Bazley's projection for a perturbed oscillator on the line

(a) A particle on the line has H = −d²/dx² + V with V = V₀ + P, V₀ = x² and P = 1/(2(x⁴ + x² + 1)) (ħ²/2m = 1). E₀ is its lowest energy. Bound E₀ from below using only matrix elements of 1/P.
(b) As in (a), with V₀ = 4x².

Bounds are rounded outwards (lower ones down, upper ones up). Gaps and percentages come from the rounded numbers as printed.

(a) The ground state has no node, so work among even states. By symmetry all formulas are written for x > 0.

With V₀ alone the levels are eₙ = 4n + 1, so E₀ ≥ 1. As P > 0, Cauchy–Schwarz gives P ≥ Σ|φᵢ⟩(M⁻¹)ᵢⱼ⟨φⱼ| over the first few eigenfunctions, with Mᵢⱼ = (φᵢ, φⱼ/P). This leaves all other levels unmoved. Here 1/P = 2x⁴ + 2x² + 2. In units of ‖φ₀‖², integrals are averages over e^(−x²), with ⟨xⁿ⁺²⟩/⟨xⁿ⟩ = (n + 1)/2.

Start with φ₀ = e^(−x²/2):
  M₀₀ = ⟨2 + 2x² + 2x⁴⟩ = 2 + 1 + 3/2 = 9/2
The lowest level moves to 1 + 2/9 = 11/9, which is under e₁ = 5 and so bounds E₀.

Add φ₁ = (1 − 2x²)e^(−x²/2), of energy 5 and squared norm 2:
  M₀₁ = ⟨2 − 2x² − 2x⁴ − 4x⁶⟩ = 2 − 1 − 3/2 − 15/2 = −8
  M₁₁ = ⟨2 − 6x² + 2x⁴ + 8x⁸⟩ = 2 − 3 + 3/2 + 105/2 = 53
On this span the operator is diag(e) + M⁻¹diag(‖φ‖²) = [[455/349, 32/349], [16/349, 1763/349]]. Its characteristic equation 349E² − 2218E + 2297 = 0 has no root below 1.302, which is under e₂ = 9 and so bounds E₀.

Upper bound. Take ψ = (1 + x² + x⁴)φ with φ = e^(−3x²/2), where the prefactor cancels the denominator of P. Averaging over the normalized φ², ⟨xⁿ⁺²⟩/⟨xⁿ⟩ = (n + 1)/6, so ⟨x²⟩ = 1/6, ⟨x⁴⟩ = 1/12, ⟨x⁶⟩ = 5/72, ⟨x⁸⟩ = 35/432 and ⟨x¹⁰⟩ = 35/288. Then
  norm = ⟨x⁸ + 2x⁶ + 3x⁴ + 2x² + 1⟩ = 35/432 + 5/36 + 1/4 + 1/3 + 1 = 779/432
  kinetic = ⟨9x¹⁰ − 6x⁸ + 7x⁶ − 2x⁴ + x²⟩ = 35/32 − 35/72 + 35/72 − 1/6 + 1/6 = 35/32
  potential = ⟨x¹⁰ + 2x⁸ + 3x⁶ + 5x⁴/2 + 3x²/2 + 1/2⟩ = 35/288 + 35/216 + 5/24 + 5/24 + 1/4 + 1/2 = 1253/864
and E₀ ≤ (35/32 + 1253/864)/(779/432) = 1099/779 < 1.411.

So 1.302 ≤ E₀ ≤ 1.411, a gap of 32% of the shift that P causes (0.342). Numerically (uncertified) E₀ ≈ 1.3423. On the same scale the lower bounds 1.000, 1.222 and 1.302 miss it by 100%, 35% and 12%, and the upper by 20%.

(b) With V₀ alone the levels are eₙ = 2(4n + 1), so E₀ ≥ 2. Here 1/P = 2x⁴ + 2x² + 2. In units of ‖φ₀‖², integrals are averages over e^(−2x²), with ⟨xⁿ⁺²⟩/⟨xⁿ⟩ = (n + 1)/4.

Start with φ₀ = e^(−x²):
  M₀₀ = ⟨2 + 2x² + 2x⁴⟩ = 2 + 1/2 + 3/8 = 23/8
The lowest level moves to 2 + 8/23 = 54/23, which is under e₁ = 10 and so bounds E₀.

Add φ₁ = (1 − 4x²)e^(−x²), of energy 10 and squared norm 2:
  M₀₁ = ⟨2 − 6x² − 6x⁴ − 8x⁶⟩ = 2 − 3/2 − 9/8 − 15/8 = −5/2
  M₁₁ = ⟨2 − 14x² + 18x⁴ + 16x⁶ + 32x⁸⟩ = 2 − 7/2 + 27/8 + 15/4 + 105/8 = 75/4
On this span the operator is diag(e) + M⁻¹diag(‖φ‖²) = [[146/61, 32/305], [16/305, 15434/1525]]. Its characteristic equation 1525E² − 19084E + 36932 = 0 has no root below 2.3927, which is under e₂ = 18 and so bounds E₀.

Upper bound. Take ψ = (1 + x² + x⁴)φ with φ = e^(−2x²), where the prefactor cancels the denominator of P. Averaging over the normalized φ², ⟨xⁿ⁺²⟩/⟨xⁿ⟩ = (n + 1)/8, so ⟨x²⟩ = 1/8, ⟨x⁴⟩ = 3/64, ⟨x⁶⟩ = 15/512, ⟨x⁸⟩ = 105/4096 and ⟨x¹⁰⟩ = 945/32768. Then
  norm = ⟨x⁸ + 2x⁶ + 3x⁴ + 2x² + 1⟩ = 105/4096 + 15/256 + 9/64 + 1/4 + 1 = 6041/4096
  kinetic = ⟨16x¹⁰ + 16x⁶ + 4x²⟩ = 945/2048 + 15/32 + 1/2 = 2929/2048
  potential = ⟨4x¹⁰ + 8x⁸ + 12x⁶ + 17x⁴/2 + 9x²/2 + 1/2⟩ = 945/8192 + 105/512 + 45/128 + 51/128 + 9/16 + 1/2 = 17473/8192
and E₀ ≤ (2929/2048 + 17473/8192)/(6041/4096) = 29189/12082 < 2.4160.

So 2.3927 ≤ E₀ ≤ 2.4160, a gap of 5.8% of the shift that P causes (0.401). Numerically (uncertified) E₀ ≈ 2.40115. On the same scale the lower bounds 2.0000, 2.3478 and 2.3927 miss it by 100%, 13% and 2.1%, and the upper by 3.7%.